The Neumann gap of a polyomino of 18 squares

· · A B · ·
· · C D E F
· · G H I ·
J K L M · ·
N O · P Q ·
· · · R · ·

With ∂ψ/∂n = 0 on the boundary of these 18 unit squares, the continuum −∇² has λ₁ = 0. Bound λ₂. Where is its eigenfunction steepest?

Bounds are rounded outwards (lower ones down, upper ones up). Widths come from the printed bounds.

Let m be the mean of ψ on a square. Over adjacent pairs, Σ(m − m′)² ≤ ∫|∇ψ|², and the variance within the squares is at most ∫|∇ψ|²/π². Adding the variances between and within them gives 1/λ₂ ≤ 1/a + 1/π², where a is the gap of the squares' graph Laplacian.

Dropping BD, DH, EI, LM and NO leaves a tree. Join every pair of squares by its path. By Cauchy–Schwarz, 18/a is at most the largest total length of the paths through one link.

link | smaller side | sizes | each side's summed distances to it | total length
GH | HIMPQR | 6, 12 | 10, 28 | 6×12 + 12×10 + 6×28 = 360
CG | ABCDEF | 6, 12 | 9, 29 | 6×12 + 12×9 + 6×29 = 354
GL | JKLNO | 5, 13 | 8, 31 | 5×13 + 13×8 + 5×31 = 324
HM | MPQR | 4, 14 | 5, 41 | 4×14 + 14×5 + 4×41 = 290
KL | JKNO | 4, 14 | 4, 44 | 4×14 + 14×4 + 4×44 = 288
MP | PQR | 3, 15 | 2, 55 | 3×15 + 15×2 + 3×55 = 240
CD | DEF | 3, 15 | 3, 44 | 3×15 + 15×3 + 3×44 = 222
DE | EF | 2, 16 | 1, 59 | 2×16 + 16×1 + 2×59 = 166
JK | JN | 2, 16 | 1, 59 | 2×16 + 16×1 + 2×59 = 166
AC | AB | 2, 16 | 1, 47 | 2×16 + 16×1 + 2×47 = 142
EF | F | 1, 17 | 0, 75 | 17 + 75 = 92
JN | N | 1, 17 | 0, 75 | 17 + 75 = 92
PQ | Q | 1, 17 | 0, 71 | 17 + 71 = 88
PR | R | 1, 17 | 0, 71 | 17 + 71 = 88
AB | B | 1, 17 | 0, 63 | 17 + 63 = 80
KO | O | 1, 17 | 0, 61 | 17 + 61 = 78
HI | I | 1, 17 | 0, 49 | 17 + 49 = 66

So a ≥ 1/20 and λ₂ ≥ 0.0497. The full Laplacian has the diagonal (2, 2, 3, 4, 3, 1, 3, 4, 2, 2, 3, 3, 3, 2, 2, 3, 1, 1). With 0.15 taken off it, the pivots are 1.85, 1.31, 2.09, 2.13, 2.38, 0.430, 2.07, 2.19, −0.144, 1.85, 2.31, 4.45, 5.24, 1.17, 0.011, 2.39, 0.432, 0.027. Only I's is negative, so a > 0.15 and λ₂ ≥ 0.147. From above, try a bilinear ψ with these corner values:

  ·   · −11 −11 −11   ·   ·
  ·   ·  −9 −10 −10 −12 −13
  ·   ·  −5  −6  −9 −11 −13
 20  18   6  −1  −5  −9   ·
 21  19  13   1   0   0   ·
 21  20  19   0   0   0   ·
  ·   ·   ·   0   0   ·   ·

Summed from A to R, ∫|∇ψ|² = (16 + 6 + 102 + 60 + 30 + 16 + 516 + 196 + 112 + 30 + 618 + 688 + 120 + 16 + 172 + 4 + 0 + 0)/6 = 1351/3, ∫ψ² = (3790 + 3972 + 2076 + 2784 + 3984 + 5410 + 330 + 1090 + 2656 + 13704 + 7356 + 1150 + 114 + 14770 + 11422 + 4 + 0 + 0)/36 = 18653/9 and ∫ψ = 1/4. Without its mean, ψ gives λ₂ ≤ 0.218. On triangles of diameter h, Crouzeix–Raviart elements with Liu's correction, and conforming linear ones, give these lower and upper bounds:

h | edges | lower | upper | width/upper | time
1 | 122 | 0.169 | 0.220 | 23% | 9 ms
1/2 | 460 | 0.182 | 0.203 | 10% | 20 ms
1/4 | 1784 | 0.1879 | 0.1959 | 4.1% | 40 ms
1/8 | 7024 | 0.1902 | 0.1934 | 1.7% | 0.3 s (also bounding λ₃ to λ₆)

As the last mesh also gives λ₃ ≥ 0.246, the level is simple. An accurate trial state spends these percentages of its kinetic energy in each square, uncertified:

 ·  ·  1 <1  ·  ·
 ·  ·  4  2  1  1
 ·  · 16  7  3  ·
 2 24 27  5  ·  ·
 1  6  · <1 <1  ·
 ·  ·  · <1  ·  ·

G, K and L take 67% of it, on 17% of the area.